Enclosing the natural occupation numbers of HBCl⁻

HBCl⁻ lies in the yz plane, with z pointing from B to Cl and H on the +y side. It has B–H = 1.27 Å, B–Cl = 1.96 Å and ∠HBCl = 97°. Ĥ is the Coulomb Hamiltonian of 12 electrons (12 more are frozen) in 9 orbitals: 6a′² 7a′² 8a′² 2a″² 9a′² 10a′² of Hartree–Fock (RHF) in aug-cc-pVDZ, and the 3 virtual combinations closest to the STO-3G space. Its rounded integrals define a finite-basis problem, not the continuum one. Energies are in mEh, with totals counted from E(RHF) = −484.723 Eh. The Fock levels are 6a′ −862 (92% on Cl), 7a′ −432 (42% on B), 8a′ −284 (68% on Cl), 2a″ −254 (96% on Cl), 9a′ −234 (75% on Cl), 10a′ −64 (83% on B), 3a″ 421 (96% on B), 11a′ 577 (77% on B) and 12a′ 814 (58% on B). Percentages are uncertified weights of orbitals on atoms and, below, of vectors in excitations i → a of the RHF determinant (only the largest are listed).

ψ is the lowest of 1316 ¹A′ states (in Cs), and n₁ ≥ … ≥ n₉ are the eigenvalues of its spin-summed one-electron density matrix. Given sharp floors L under its energy and β under the next level, bound them from the energies E and occupations of trial states φ: the normalized Møller–Plesset wavefunctions through a given order. Bounds are rounded outwards. Widths are taken from the printed bounds; other table entries, intermediate steps and diagnostics use unrounded values.

As an exception, sums of occupations come from their rounded bounds. The margin (±) from Weyl's inequality is rounded up.

The second ¹A′ level (87% 10a′ → 11a′), rounded down, is β = 288. A verified Cholesky factorization of Ĥ − β plus a rank-one term proves that only ψ lies below it (this step needs the whole matrix, and is not timed below). A converged Temple bound gives L ≈ −38.4702. By Eckart, the angle between φ and ψ has sin²θ ≤ (E − L)/(β − L). Half of any orbital's occupation is a probability, sin²α, and no measurement separates two states by more than their angle, so α moves by at most θ. By min–max this holds for each n_k.

Order 2 lies 1.1997 above L, so θ ≤ arcsin √(1.1997/326.470) ≈ 0.06066. Its n₇ = 0.0206 has α = 0.1016, so ψ's lies between 2 sin²(0.1016 − θ) and 2 sin²(0.1016 + θ), in [0.003, 0.053]. Its n₆ = 1.9765 has α = 1.4621, so ψ's lies between 2 sin²(1.4621 − θ) and 2 sin²(1.4621 + θ), in [1.943, 1.996]. Weyl's inequality with the trace distance gives only n₇ = 0.0206 ± 0.122, which does not even prove it positive. The last column divides by the uncertified true n₇ = 0.0362.
φ | dimension | ms to find φ | E − L | θ ≤ | true θ (uncertified) | n₆ of φ | of ψ | n₇ of φ | of ψ | width/n₇
RHF | 1 | <0.1 | 38.5 | 0.351 | 0.20 | 2 | [1.764, 2] | 0 | [0, 0.236] | 6.5
order 1 | 106 | 1 | 5.95 | 0.136 | 0.087 | 1.9885 | [1.912, 2] | 0.0104 | [0, 0.085] | 2.3
order 2 | 891 | 2 | 1.20 | 0.0607 | 0.042 | 1.9765 | [1.943, 1.996] | 0.0206 | [0.003, 0.053] | 1.4
order 3 | 1316 | 3 | 0.284 | 0.0296 | 0.021 | 1.9691 | [1.952, 1.982] | 0.0278 | [0.015, 0.044] | 0.80
order 4 | 1316 | 5 | 0.0742 | 0.0151 | 0.011 | 1.9650 | [1.956, 1.973] | 0.0317 | [0.024, 0.040] | 0.44
order 6 | 1316 | 7 | 0.00651 | 0.00447 | 0.0031 | 1.9618 | [1.9593, 1.9643] | 0.0350 | [0.0326, 0.0374] | 0.13
order 8 | 1316 | 9 | 0.000969 | 0.00173 | 0.00093 | 1.9610 | [1.9599, 1.9620] | 0.0359 | [0.0349, 0.0369] | 0.055

With order 8's θ ≤ 0.00173:
occupation | φ's natural orbital | in φ | α | in ψ
n₁ | 90% 6a′ | 1.9998 | 1.5620 | [1.99977, 1.99990]
n₂ | 53% 9a′ | 1.9998 | 1.5603 | [1.99970, 1.99985]
n₃ | 100% 2a″ | 1.9964 | 1.5285 | [1.99613, 1.99672]
n₄ | 39% 7a′ | 1.9874 | 1.4914 | [1.9868, 1.9880]
n₅ | 32% 7a′ | 1.9809 | 1.4728 | [1.9801, 1.9816]
n₆ | 70% 10a′ | 1.9610 | 1.4306 | [1.9599, 1.9620]
n₇ | 100% 3a″ | 0.0359 | 0.1344 | [0.0349, 0.0369]
n₈ | 70% 12a′ | 0.0210 | 0.1026 | [0.0202, 0.0217]
n₉ | 70% 11a′ | 0.0178 | 0.0946 | [0.0171, 0.0185]

The weak occupations, from n₇ on, add up to [0.0722, 0.0771], while 12 less the others gives [0.0719, 0.0776]. Between 0.02 and 1.98, a common rule for choosing active orbitals, lie n₆ to n₈, and provably no others. Lowering L by 0.1 would widen n₇ to [0.027, 0.046], by 1 to [0.012, 0.072] and by 10 to [0, 0.184].

Varying ∠HBCl, with new orbitals, order 8 gives:
∠HBCl | E − L | β − L | θ ≤ | n₆ of φ | of ψ | n₇ of φ | of ψ
90° | 0.000757 | 331 | 0.00152 | 1.9604 (10a′) | [1.9595, 1.9613] | 0.0359 (3a″) | [0.0350, 0.0367]
97° | 0.000969 | 326 | 0.00173 | 1.9610 (10a′) | [1.9599, 1.9620] | 0.0359 (3a″) | [0.0349, 0.0369]
120° | 0.00241 | 287 | 0.00291 | 1.9628 (10a′) | [1.9612, 1.9644] | 0.0362 (3a″) | [0.0346, 0.0378]
140° | 0.00386 | 222 | 0.00418 | 1.9656 (10a′) | [1.9634, 1.9678] | 0.0353 (3a″) | [0.0331, 0.0375]
160° | 0.00469 | 153 | 0.00554 | 1.9695 (7a′) | [1.9667, 1.9722] | 0.0371 (11a′) | [0.0341, 0.0402]